An acceptor in a cubic valence band

The Luttinger parameters are γ₁ = 1, γ₂ = 0.05 and γ₃ = 0.35. With spin-3/2 matrices J, in effective atomic units, H = 0.5625p² − 0.05Σ_a p_a²J_a² − 0.35Σ_(a<b) p_ap_b(J_aJ_b + J_bJ_a) − 1/r. Enclose E, the lowest level with F_z = L_z + J_z ≡ 3/2 mod 4 and odd parity, in the 3D continuum.

Bounds, including intermediate ones, are rounded outwards (lower ones down, upper ones up); even an exact value may get a small safety margin. Gaps and percentages come from the printed numbers.

The bands' inverse masses are 0.9 and 1.1 along [001], and 0.3 and 1.7 along [111]. The kinetic energy is ½p·Gp for a 12×12 matrix G, whose symmetric choice has eigenvalues −0.05944 (×4), 1.009 (×4), 1.95 (×2) and 2.15 (×2). The momenta commute, so −0.6iε_abc J_c + 0.4iε_abc J_c³ can be added to G_ab for free, which makes them 0.3 (×8), 2.1 (×2) and 2.7 (×2).

The kinetic energy is at least 0.1495p², and the sector's lowest Coulomb level has n = 2, so E ≥ −1/(2·0.299·2²) ≥ −0.4181. From above, the trial function r e^(−λr) with nℓ, m, spin = 2p, 0, 3/2 has ⟨H⟩ = 0.48λ² − 0.5λ, and λ = 0.52 gives E ≤ −0.1302.

To prove E ≥ ε, show that H − ε has no negative eigenvalue. For a share t of the kinetic energy, write H − ε = [t(p² + λ²)/2 − 1/r] + W. The bracket is diagonal in the Sturmians, which are Coulomb functions with the common exponent λ and ⟨1/r⟩ = 1. Its entries are tλn − 1, with n = radial nodes + ℓ + 1, so only the first few are negative. W is a sum of squares ‖Xψ‖². Projecting each Xψ on a few Sturmians can only lower it, and leaves a finite matrix (Bazley–Fox).

Now every square is projected on n ≤ N + 1 and ℓ ≤ max ℓ + 1. The upper bound is Rayleigh–Ritz's on n ≤ N, with its own λ, and both are checked in interval arithmetic.
N | max ℓ | functions | λ | t | lower | upper | gap/binding | seconds, given λ
2 | 1 | 3 | 1.4 | 0.298 | −0.307 | −0.216 | 0.34 | 0.2
3 | 2 | 6 | 1.4 | 0.29 | −0.303 | −0.216 | 0.32 | 0.1
4 | 3 | 16 | 1.4 | 0.27 | −0.2750 | −0.2614 | 0.051 | 0.2
6 | 5 | 47 | 1.4 | 0.27 | −0.2700 | −0.2674 | 0.0097 | 0.2
8 | 6 | 89 | 2 | 0.13 | −0.26910 | −0.26775 | 0.0050 | 0.2
11 | 7 | 212 | 2 | 0.13 | −0.268576 | −0.268413 | 6.1e-4 | 0.4
15 | 8 | 356 | 1.5 | 0.23 | −0.268544 | −0.268439 | 3.9e-4 | 0.8
19 | 9 | 690 | 2.5 | 0.085 | −0.268505 | −0.268492 | 4.8e-5 | 3
The binding energy obeys 0.268492 ≤ −E ≤ 0.268505, and relative gaps use its lower end. The earlier lower bound falls short of the best upper one by 56% (G's least eigenvalue).

At N = 11 and ε = −0.268576, W = ½p·(G − 0.13)p + 0.008576.

Keeping only the lowest angular momenta, at N = 11 and the same λ, with t searched afresh:
max ℓ | its weight in ψ at N = 19 (uncertified) | lower | upper
1 | 0.9153 | −0.320 | −0.216
3 | 0.0760 | −0.2734 | −0.2626
5 | 0.0081 | −0.26899 | −0.26784

The best Ritz function's moments (uncertified), with the first trial's in brackets, are ⟨1/r⟩ ≈ 0.537 (0.260), ⟨r⟩ ≈ 2.37 (4.81), ⟨p²⟩ ≈ 1.29 (0.270), ⟨J_z⟩ ≈ 0.609 (1.50) and ⟨J_z²⟩ ≈ 1.26 (2.25).

Other levels, bounded the same way:
sector | level | lower | upper | level − E ≥ | ≤
F_z ≡ 3/2 mod 4, even | 1 | −0.70721 | −0.70644 | −0.43872 | −0.43793
F_z ≡ 1/2 mod 4, even | 1 | −0.70721 | −0.70644 | −0.43872 | −0.43793
F_z ≡ 1/2 mod 4, odd | 1 | −0.26854 | −0.26844 | −0.00005 | 0.00007

Varying a factor on γ₂ and γ₃:
factor | binding at least | at most
0.3 | 0.14501 | 0.14503
0.6 | 0.17736 | 0.17738
0.9 | 0.23627 | 0.23631
1 | 0.26849 | 0.26851